Is there a bond in the 6hφu state of an electron and the charges 1.2 and 1.2?

An electron in ℝ³ has H = −½Δ − 1.2/r_A − 1.2/r_B in atomic units, with A and B fixed R apart. In ξ = (r_A+r_B)/R and η = (r_B−r_A)/R, the level that becomes 6h in the united atom, 6hφu, has axial angular momentum m = 3, no node in ξ and 2 nodes in η. With its energy E(R), does W = E + 1.44/R have a well, or dip under its limit at infinite R?

Bounds are rounded outwards (lower ones down, upper ones up), with the well's depth rounded down and distances after "good to" up. The percentage comes from the printed numbers.

At large R, 6hφu becomes the symmetric pair of n = 5 parabolic states with n₁ = 0, n₂ = 1, at −18/625. There W ≈ −0.02880 + 6/(25R) − 15/(2R²) + 375/(2R³) (uncertified), which repels at long range through the charges 1.2 and 0.2 of the fragments.

With E = −2p²/R², 2r_Ar_B(H−E) is the sum of X = −∂(ξ²−1)∂ + 9/(ξ²−1) + p²(ξ²−1) − 2.4Rξ on ξ > 1 and Y = −∂(1−η²)∂ + 9/(1−η²) + p²(1−η²) on |η| < 1. X's lowest eigenvalue α and Y's third β grow with p and cancel at the level, so 6hφu lies above a trial energy exactly when α + β > 0 there. On Laguerre and Legendre series, X and Y are diagonal plus a sum of squares. Dropping the squares beyond a cut gives exact floors under α and β, and zeroing the coefficients beyond it gives ceilings.
An uncertified scan of the curve suggests three distances, and their energies the trial value W = −0.0278, where p² = 0.72R + 0.0139R²:
R = 40, p² ≈ 51.040: α ≥ −64.2 and β ≥ 64.4, so α + β ≥ 0.2.
R = 50, p² ≈ 70.750: α ≤ −79.78 and β ≤ 79.53, so α + β ≤ −0.25.
R = 60, p² ≈ 93.240: α ≥ −95.2 and β ≥ 96.2, so α + β ≥ 1.
So W is under −0.0278 at 50 but above it at 40 and 60, and has a minimum between. Shorter cuts at N Laguerre and L Legendre terms of the right parity show how many that takes:
N | L | W(40) ≥ | W(50) ≤ | W(60) ≥ | well? | time
2 | 3 | −0.03341 | −0.02738 | −0.03333 | undecided | 6 ms
2 | 4 | −0.02853 | −0.02782 | −0.03244 | undecided | 4 ms
3 | 5 | −0.02759 | −0.02793 | −0.02750 | yes | 4 ms

Closer triples narrow it. W(46) is at least 4.7×10⁻⁵ under W(44) and 1.8×10⁻⁵ under W(48). W(46.4) is at least 1.1×10⁻⁷ under W(46.2) and 5.0×10⁻⁷ under W(46.6). W(46.34) is at least 1.8×10⁻⁹ under W(46.32) and 4.3×10⁻⁹ under W(46.36). So a minimum lies within 0.02 of 46.34, where W ≤ −0.02802.

Here are more enclosures along 6hφu. The kinetic energy T, and W's slope, which the virial theorem gives as −(W+T)/R from unrounded values, are uncertified.
R | E | W + 18/625 | T | slope
28 | [−0.0723, −0.0722] | [0.0079, 0.0081] | 0.0534 | −0.0012
37 | [−0.0658, −0.0657] | [0.0019, 0.0021] | 0.0383 | −0.00031
46 | [−0.0594, −0.0593] | [0.0007, 0.0009] | 0.0283 | −5.4×10⁻⁶
58 | [−0.0524, −0.0523] | [0.0012, 0.0014] | 0.0239 | 6.2×10⁻⁵
78.5 | [−0.0453, −0.0452] | [0.0018, 0.0020] | 0.0269 | −8×10⁻⁸
120 | [−0.0393, −0.0392] | [0.0015, 0.0016] | 0.0284 | −9.5×10⁻⁶

To cover the gaps between these points, note that the product RE falls as R grows, with slope −T. So a floor under E at R keeps W ≥ −0.029 inwards as far as (RE + 1.44)/(−0.029):
E(78.5) ≥ −0.0453 gives RW ≥ −2.11605, good to 73.
E(73) ≥ −0.0467 gives RW ≥ −1.9691, good to 67.9.
E(67.9) ≥ −0.0483 gives RW ≥ −1.83957, good to 63.5.
E(63.5) ≥ −0.0499 gives RW ≥ −1.72865, good to 59.7.
E(59.7) ≥ −0.0515 gives RW ≥ −1.63455, good to 56.4.
E(56.4) ≥ −0.0532 gives RW ≥ −1.56048, good to 53.9.
E(53.9) ≥ −0.0545 gives RW ≥ −1.49755, good to 51.7.
E(51.7) ≥ −0.0558 gives RW ≥ −1.44486, good to 49.9.
E(49.9) ≥ −0.0568 gives RW ≥ −1.39432, good to 48.1.
E(48.1) ≥ −0.058 gives RW ≥ −1.3498, good to 46.6.
In all, 21 steps reach 0, the shortest 1.5 long at R = 48.1. W ≥ −0.0282 takes 53 steps (0.2 s). W ≥ −0.02805 takes 132 steps (0.5 s).

So the least W for R ≤ 78.5 is in [−0.02805, −0.02802], a gap of 2.6% of the depth 0.00116 that comes next. Leaving the well outwards costs at least 0.00116 hartree, as W(78.5) ≥ −0.02686. Its bottom is at least 0.00075 above −18/625, so this well is only metastable.